Bazley's bounds for two particles on a sphere around a magnetic monopole, with van der Waals repulsion

Two charged particles on a sphere that is pierced evenly by one flux quantum have H = ½(π₁² + π₂²) + V, with V = 30/r⁶ along the chord r, for unit radius. The π are kinetic momenta, every Landau level is kept, and there is no Zeeman term. E is the lowest level with total angular momentum 0, whose states are spatially antisymmetric.

Bounds are rounded outwards (lower ones down, upper ones up). Gaps come from the printed numbers.

Write the state as f(r) times the free state in the lowest Landau level. On f, H = 1/2 + K + V, and means ⟨…⟩ have the weight r³ on [0, 2]. Here Krᵏ = ¼k(k + 4) rᵏ − k(k + 2) rᵏ⁻², so Kr² = −8 + 3r². ⟨Krᵏ⟩ = 0 gives ⟨r²⟩ = 8/3, ⟨r⁴⟩ = 8, ⟨r⁶⟩ = 128/5, ⟨r⁸⟩ = 256/3 and ⟨r¹⁰⟩ = 2048/7.

K has eigenfunctions f₀ = 1 and f₁ = 1 − (3/8)r², at 0 and 3, and ⟨f₁²⟩ = ⟨1 − (3/4)r² + (9/64)r⁴⟩ = 1 − 2 + 9/8 = 1/8. If P projects on the first n, Schwarz's inequality gives Bazley's V ≥ P(PV⁻¹P)⁻¹P. K plus this smaller operator is an n × n matrix with all other levels untouched, so its levels are lower bounds. V⁻¹ = r⁶/30 needs
⟨f₀|r⁶|f₀⟩ = ⟨r⁶⟩ = 128/5
⟨f₀|r⁶|f₁⟩ = ⟨r⁶ − (3/8)r⁸⟩ = 128/5 − 32 = −32/5
⟨f₁|r⁶|f₁⟩ = ⟨r⁶ − (3/4)r⁸ + (9/64)r¹⁰⟩ = 128/5 − 64 + 288/7 = 96/35.
Normalized, V⁻¹ ≈ [[0.8533, −0.6034], [−0.6034, 0.7314]], which is inverted before rounding.
n = 1 gives the level 30/(128/5) ≈ 1.172 < 3, so E − 1/2 ≥ 1.171.
For n = 2, inverting and adding K gives [[2.8125, 2.3202], [2.3202, 6.2813]], with lowest eigenvalue 4.5469 − √(1.7344² + 2.3202²) ≈ 1.650 < 8, so E − 1/2 ≥ 1.650.

Against the weight's r³, ⟨r⁻⁶⟩ diverges, so first-order theory gives no upper bound. Here are the bounds on E − 1/2, with gaps relative to V's shift of this level, about 1.67.
n | lower | below the final upper bound
1 | 1.171 | 30%
2 | 1.650 | 1.2%
4 | 1.6627 | 0.44%
8 | 1.66986 | 0.0076%
16 | 1.669986512 | 5.8×10⁻⁶%
32 | 1.66998660806 | 1.5×10⁻⁸%
Inner projections and Rayleigh–Ritz on 24 powers of r, odd ones included and the trial ones starting at r² (0.24 s), give 1.66998660791 ≤ E − 1/2 ≤ 1.66998660831. Altogether 2.16998660806 ≤ E ≤ 2.16998660831.